How much do the electrons of Au³⁷⁺ repel?

Au³⁷⁺ (molybdenum-like gold) has 42 electrons and a fixed nucleus, with H = Σᵢ(−½∇ᵢ² − 79/rᵢ) + W (continuum, nonrelativistic, atomic units), where W sums 1/rᵢⱼ over 861 pairs. Bound ⟨W⟩ and ⟨Σ1/rᵢ⟩ in an exact ground state, of energy E.

Bounds are rounded outwards (lower ones down, upper ones up). The gap and percentages come from the printed numbers.

The Hartree–Fock determinant [Kr] 4d⁶ ⁵D gives E ≤ −17064. So for any number t, a lower bound L on H + tW gives, in the ground state, t⟨W⟩ ≥ L − E ≥ L + 17064. Smearing the 42 electrons to Gaussians of width s lowers their repulsion, and their difference from a screening charge (charges q shaped like exp(−r²/a²)) has a positive Coulomb energy. Dropping that square gives Onsager's inequality W ≥ Σᵢu(rᵢ) − D, with u(r) = maxₛ[Σq erf(r/√(a² + s²))/r − 1/(√(2π)s)] and D = ΣΣqq′/√(π(a² + a′²)). That leaves independent electrons, whose lowest levels we add up. At t = 0, (q, a) = (1.6, 0.018), (5.5, 0.051), (16.5, 0.13), (18.4, 0.34) gives D ≤ 4040.81 (the unrounded sum of self-energies near 56.7, 237, 835, 397 and cross terms near 184, 227, 97.6, 733, 332, 941). At a few radii, with one term for each Gaussian and the smeared electron's self-energy last, adding the terms as rounded:

r | best s | u(r) | screened charge 79 − ru
0.01 | 0.013 | 76 + 117 + 142 + 61 − 31 = 365 | 75.4
0.02 | 0.015 | 62 + 111 + 141 + 61 − 27 = 348 | 72.0
0.05 | 0.024 | 31.4 + 86.9 + 134.4 + 60.5 − 16.6 = 296.6 | 64.2
0.1 | 0.039 | 16.0 + 53.5 + 115.9 + 59.0 − 10.2 = 234.2 | 55.6
0.2 | 0.067 | 8.0 + 27.5 + 78.1 + 53.9 − 6.0 = 161.5 | 46.7
0.5 | 0.17 | 3.20 + 11.00 + 32.97 + 34.49 − 2.35 = 79.31 | 39.3
1 | 0.41 | 1.60 + 5.50 + 16.48 + 18.25 − 0.97 = 40.86 | 38.1

Lower bounds on the filled levels of −½∇² − 79/r + u are 1s² −2771.00, 2s² −516.93, 2p⁶ −500.96, 3s² −167.02, 3p⁶ −159.36, 3d¹⁰ −144.77, 4s² −74.53, 4p⁶ −71.09, 4d⁶ −64.80, so E ≥ −13283.92 − 4040.81 ≥ −17325. That gap, 261 or 1.5% of the upper bound's size, gets divided by t, so t can't be small, while a large t distorts the atom.

The ground state's kinetic energy is |E| (virial theorem), so rescaling it gives the sharper 2|E| − t⟨W⟩ ≤ 2√(|E||L|). As |E| − √(|E||L|) grows with |E| here, 17064 may stand for |E|. The table shows both versions.

t | L | ⟨W⟩, plain | ⟨W⟩, rescaled
−1 | −21454 | ≤ 4390 | ≤ 4140
−0.95 | −21227 | ≤ 4383 | ≤ 4144
−0.7 | −20124 | ≤ 4372 | ≤ 4192
−0.5 | −19280 | ≤ 4432 | ≤ 4297
−0.3 | −18471 | ≤ 4690 | ≤ 4598
−0.15 | −17888 | ≤ 5494 | ≤ 5429
0.15 | −16783 | ≥ 1873 | ≥ 1881
0.3 | −16263 | ≥ 2670 | ≥ 2702
0.5 | −15603 | ≥ 2922 | ≥ 2987
0.7 | −14984 | ≥ 2971 | ≥ 3067
1 | −14145 | ≥ 2919 | ≥ 3055
1.5 | −13063 | ≥ 2667 | ≥ 2845

At t = −1, the repulsion is gone, and L = −79²(2/2 + 8/8 + 18/18 + 14/32). Hence ⟨W⟩ ≤ 2(17064 − √(17064 × 21454))/(−1) ≤ 4140.

At t = 0.7, with u and D multiplied by 1.7, (q, a) = (1.8, 0.019), (6.6, 0.058), (17.4, 0.17), (16, 0.51) gives 1.7D ≤ 5620.60 (the unrounded sum of self-energies near 116, 509, 1208, 340 and cross terms near 373, 351, 108, 1226, 395, 993) and, per electron, the lower bounds 1s² −2590.10, 2s² −385.55, 2p⁶ −361.65, 3s² −78.56, 3p⁶ −68.55, 3d¹⁰ −49.55, 4s² −17.98, 4p⁶ −14.64, 4d⁶ −8.99, so H + tW ≥ −9362.86 − 5620.60 ≥ −14984. Hence ⟨W⟩ ≥ 2(17064 − √(17064 × 14984))/0.7 ≥ 3067.

So 3067 ≤ ⟨W⟩ ≤ 4140, around the determinant's 3889. The width is 28% of that value and 4.1 times the energy gap, and rescaling removed 23% of the plain interval. The virial theorem also gives 79⟨Σ1/rᵢ⟩ = ⟨W⟩ + 2|E|, so ⟨Σ1/rᵢ⟩ is between (3067 + 34128)/79 ≥ 470 and (4140 + 34650)/79 ≤ 492. The determinant has 2 × 78.5 + 2 × 18.5 + 6 × 18.5 + 2 × 7.3 + 6 × 7.2 + 10 × 7.1 + 2 × 3.5 + 6 × 3.4 + 6 × 3.3 ≈ 481, subshell by subshell. The ratio of repulsion to nuclear attraction, ⟨W⟩/(⟨W⟩ + 2|E|), lies between 0.081 and 0.109.